Two atoms in a one-dimensional trap with a point barrier

Atoms A and B of masses 2 and 3 move on a continuous line, each in a harmonic trap with ħ = ω = 1, at whose centre sits a fixed point barrier C. Pairs repel by gδ(x − x′), with g(AB) = 5, g(AC) = 1 and g(BC) = 1. E is the second level of even parity.

Bounds are rounded outwards (lower ones down, upper ones up). Gaps come from the printed numbers.

In mass-scaled coordinates this is a plane oscillator, where a pair of reduced mass μ makes a δ line of strength γ = g√μ: 5√(6/5) = 5.4772 for AB, 1√2 = 1.4142 for AC and 1√3 = 1.7321 for BC. Each ordering fills a wedge of angle φ, with cos²φ = (6/5) × 2/2² = 3/5 (39.232°) for BAC, cos²φ = (6/5) × 3/3² = 2/5 (50.768°) for ABC and φ = 90° for ACB. Free levels are 1, 3, 3, 3, 5, 5, 5, 5, …, and hard cores on all three pairs give 1 + 180°/50.768° in ABC, so 3 ≤ E ≤ 4.546.

In the free states with (2, 0), (1, 1) and (0, 2) quanta along and across AB, √π V = 5.4772 × [[1, 0, 0], [0, 0, 0], [0, 0, 1/2]] + 1.4142 × [[11/25, 0.2771, 9/25], [0.2771, 18/25, 0.0693], [9/25, 0.0693, 17/50]] + 1.7321 × [[17/50, −0.0693, 9/25], [−0.0693, 18/25, −0.2771], [9/25, −0.2771, 11/25]] ≈ [[6.688, 0.272, 1.133], [0.272, 2.265, −0.382], [1.133, −0.382, 3.982]], with eigenvalues 2.121, 3.711 and 7.103, so first order estimates 3 + 2.121/√π = 4.197.

Weinstein weakens each line by letting it act on only n Hermite modes. With G their free resolvent, each negative eigenvalue of 1/γ + G(ε) is a level lifted above ε. Take ε = 3.11 and the mode exp(−x²/2), which leaves 2.61 for the motion across. On one line G = Γ(−1.055)/2Γ(−0.555) = −2.4866. Between lines √π G = Σⱼ C(2j, j) 4⁻ʲ cos²ʲφ/(2j + 1 − ε):
AB and AC: −1/2.11 − (3/10)/0.11 + (27/200)/1.89 + (27/400)/3.89 + (567/16000)/5.89 + …, so the whole series gives G = −1.7501
AB and BC: −1/2.11 − (1/5)/0.11 + (3/50)/1.89 + (1/50)/3.89 + (7/1000)/5.89 + …, so G = −1.2714
AC and BC: −1/2.11, so G = −0.2674.
On AB, AC and BC, 1/γ + G = [[0.1826 − 2.4866, −1.7501, −1.2714], [−1.7501, 0.7071 − 2.4866, −0.2674], [−1.2714, −0.2674, 0.5774 − 2.4866]], with eigenvalues −4.36, −1.61 and −0.018. Of four free levels under 3.11, one can stay, so E ≥ 3.11. At 3.16, [[−1.492, −1.262, −0.944], [−1.262, −0.968, −0.261], [−0.944, −0.261, −1.097]] lifts two of four, too few.

Rayleigh–Ritz with polynomials in each wedge's polar coordinates gives upper bounds. Gaps are relative to the shift from 3, about 0.779.
n | trial functions | lower | upper | gap | time
1 | hard cores | 3.11 | 4.55 | 185% | 0.12 s
2 | 19 | 3.777 | 3.827 | 6.4% | 0.14 s
4 | 61 | 3.77928 | 3.77954 | 0.033% | 0.18 s
8 | 127 | 3.779439 | 3.779499 | 0.0077% | 0.25 s
16 | 271 | 3.779479 | 3.779498 | 0.0024% | 0.52 s
32 | 433 | 3.7794916 | 3.7794980 | 0.00082% | 1.4 s
So 3.7794916 ≤ E ≤ 3.7794980. Eight modes give 3.000 without AB (whose trial ⟨V⟩ is 0.076), 3.474 without AC (whose trial ⟨V⟩ is 0.066) and 3.317 without BC (whose trial ⟨V⟩ is 0.322).

The same methods enclose the other low levels of this symmetry.
level | free | bounds (lower at n = 8) | all cores hard
lowest | 1 | [2.4504, 2.4516] | 1 + 180°/90.000° ≈ 3.000 in ACB
third | 3 | [4.10639, 4.10672] | 3 + 180°/90.000° ≈ 5.000 in ACB
fourth | 3 | [4.3795, 4.3825] | 1 + 360°/90.000° ≈ 5.000 in ACB
fifth | 5 | [5.092657, 5.092665] | 1 + 180°/39.232° ≈ 5.588 in BAC
sixth | 5 | [5.71315, 5.71333] | 3 + 180°/50.768° ≈ 6.546 in ABC

Scaling all couplings:
g(AB), g(AC), g(BC) | lower at n = 16 | upper
0.5, 0.1, 0.1 | 3.1146296 | 3.1146299
2.5, 0.5, 0.5 | 3.4813983 | 3.4814077
10, 2, 2 | 4.085968 | 4.085985
50, 10, 10 | 4.4511170 | 4.4511178